Quantum bond vibrations in a C₂₁H₁₇⁻ skeleton with two six-membered rings and one seven-membered ring

In a Su–Schrieffer–Heeger model without Coulomb terms, 22 π electrons in all, each of spin ½, move on 21 carbon atoms, bonded along 1–2–3–4–5–6–7–8–9–10–5, 6–16–17–18–19–20–21–16, 8–15–14–13–12–11–9. The one-electron matrix h has −t on each of the 23 bonds, and each t is the coordinate of its own untruncated oscillator, with the potential (t − 1)²/κ and the quantum ω. In units of an unstrained bond's hopping, κ = 0.6 and ω = 0.2. Enclose the ground energy E, counted from the free oscillators' zero-point energy.

Bounds are rounded outwards (lower ones down, upper ones up), and both terms of a bond's energy are rounded so as to lower it. The tables' gaps come from the printed numbers.

At t = 1, det(x + h) = (x − 1)(x + 1)(x¹⁹ − 22x¹⁷ + 201x¹⁵ − 994x¹³ − 2x¹² + 2904x¹¹ + 26x¹⁰ − 5129x⁹ − 124x⁸ + 5376x⁷ + 270x⁶ − 3142x⁵ − 272x⁴ + 896x³ + 114x² − 91x − 16). The occupied Hückel levels are −2.427, −2.101, −1.866, −1.597, −1.430, −1.335, −1.088, −1.000, −0.698, −0.486, 0.197, which give −27.662. A Lewis structure that doubles 2–3, 4–5, 6–7, 8–15, 9–10, 11–12, 13–14, 16–21, 17–18, 19–20, at t = 1.6, gives E ≤ −10·2.6 = −26.

At any geometry the electrons' energy is at least −tr|X| + μ, with X = h − μ, and tr|X| ≤ tr(A + XA⁻¹X)/2 for every matrix A > 0. That is quadratic in the t's, so H lies above a set of softened harmonic oscillators. For μ = 0 and a diagonal A, each atom adds −A/2. A bond gains −ct², with c the mean of 1/A on its two atoms, and its ground energy is −c/(1 − κc) + (ω/2)(√(1 − κc) − 1).
A = 2.1, as in McClelland's bound, gives E ≥ −21·1.05 − 23(0.6667 + 0.0155) = −37.7406. Better, take A = 1.5 on the one atom with one bond, 2 on the 15 atoms with two bonds and 2.4 on the five atoms with three bonds:
one bond of type 1–2: c = 7/12, 1 − κc = 13/20, energy −0.8975 − 0.0194
ten bonds of type 2–2: c = 1/2, 1 − κc = 7/10, energy −0.7143 − 0.0164
nine bonds of type 2–3: c = 11/24, 1 − κc = 29/40, energy −0.6322 − 0.0149
three bonds of type 3–3: c = 5/12, 1 − κc = 3/4, energy −0.5556 − 0.0134
So E ≥ −(1·1.5 + 15·2 + 5·2.4)/2 − 1·0.9169 − 10·0.7307 − 9·0.6471 − 3·0.569 = −37.5048.

From above, relaxing the bonds to t = 1 + κp, with p the bond order, moves the levels to −3.24, −2.85, −2.55, −2.21, −1.94, −1.79, −1.50, −1.41, −1.01, −0.78, 0.23, at an elastic cost of 5.245. From the unrounded levels, that determinant gives E ≤ −32.859, and mixing in states with one phonon and one electron–hole pair gives E ≤ −32.997 (40 ms). The unrounded levels' HOMO–LUMO gap goes from 0.201 to 0.417. The tables give upper minus lower bound relative to the upper bound's gain over Hückel, here 5.335. The choice A = |X|, with μ at the Fermi level, makes the inequality exact at one geometry. At the relaxed one its diagonal is 1.40, 1.91, 1.76, 1.77, 2.08, 2.04, 1.74, 2.08, 2.09, 1.73, 1.65, 1.82, 1.66, 1.82, 1.64, 2.13, 1.81, 1.87, 1.84, 1.87, 1.81. The first two rows are worked above, and the last bound is a separate certificate with a full matrix A.
A | E ≥ | gap
a number | −37.7406 | 89%
by number of bonds | −37.5048 | 84%
|X| with every t ≈ 1.36 | no bound: the oscillators are unstable | undefined
|X| at the relaxed geometry | no bound: the oscillators are unstable | undefined
optimized (30 ms) | −33.600 | 11%

The optimized A leaves frequencies of 0.45 to 0.86 times ω. Against the determinant it loses 0.741, 13% of that in the potential's minimum and 87% in zero-point energy, while the phonon admixture gains 0.138. Uncertified:
bonds | Hückel p | relaxed t | mean t in the lower bound
1–2 | 0.85 | 1.54 | 1.52
2–3 | 0.51 | 1.25 | 1.27
3–4 | 0.74 | 1.49 | 1.46
4–5 | 0.50 | 1.26 | 1.28
5–6 | 0.56 | 1.36 | 1.31
5–10 | 0.52 | 1.32 | 1.34
6–7 | 0.59 | 1.35 | 1.36
6–16 | 0.40 | 1.21 | 1.23
7–8 | 0.62 | 1.39 | 1.37
8–9 | 0.51 | 1.31 | 1.27
8–15 | 0.46 | 1.25 | 1.28
9–10 | 0.67 | 1.42 | 1.39
9–11 | 0.41 | 1.21 | 1.26
11–12 | 0.73 | 1.47 | 1.42
12–13 | 0.57 | 1.32 | 1.34
13–14 | 0.61 | 1.36 | 1.35
14–15 | 0.69 | 1.43 | 1.41
16–17, 16–21 | 0.61 | 1.37 | 1.36
17–18, 20–21 | 0.68 | 1.41 | 1.40
18–19, 19–20 | 0.66 | 1.39 | 1.39

one change | range of relaxed t | E ≥, relaxed A | E ≥, optimized A | E ≤ | gap
ω = 0.03 | as above | unstable | −32.998 | −32.883 | 2.2%
ω = 0.3 | as above | unstable | −33.910 | −33.054 | 16%
ω = 0.5 | as above | unstable | −34.483 | −33.152 | 24%
ω = 1 | as above | unstable | −35.764 | −33.342 | 43%
κ = 0.1 | 1.04 to 1.09 | −28.707 | −28.690 | −28.552 | 16%
κ = 0.2 | 1.08 to 1.17 | −29.740 | −29.692 | −29.442 | 14%
κ = 0.3 | 1.11 to 1.26 | −30.765 | −30.680 | −30.330 | 13%
κ = 1.2 | 1.35 to 2.12 | unstable | −39.372 | −38.358 | 9.5%
κ = 1.5 | 1.37 to 2.42 | unstable | −42.259 | −41.056 | 9.0%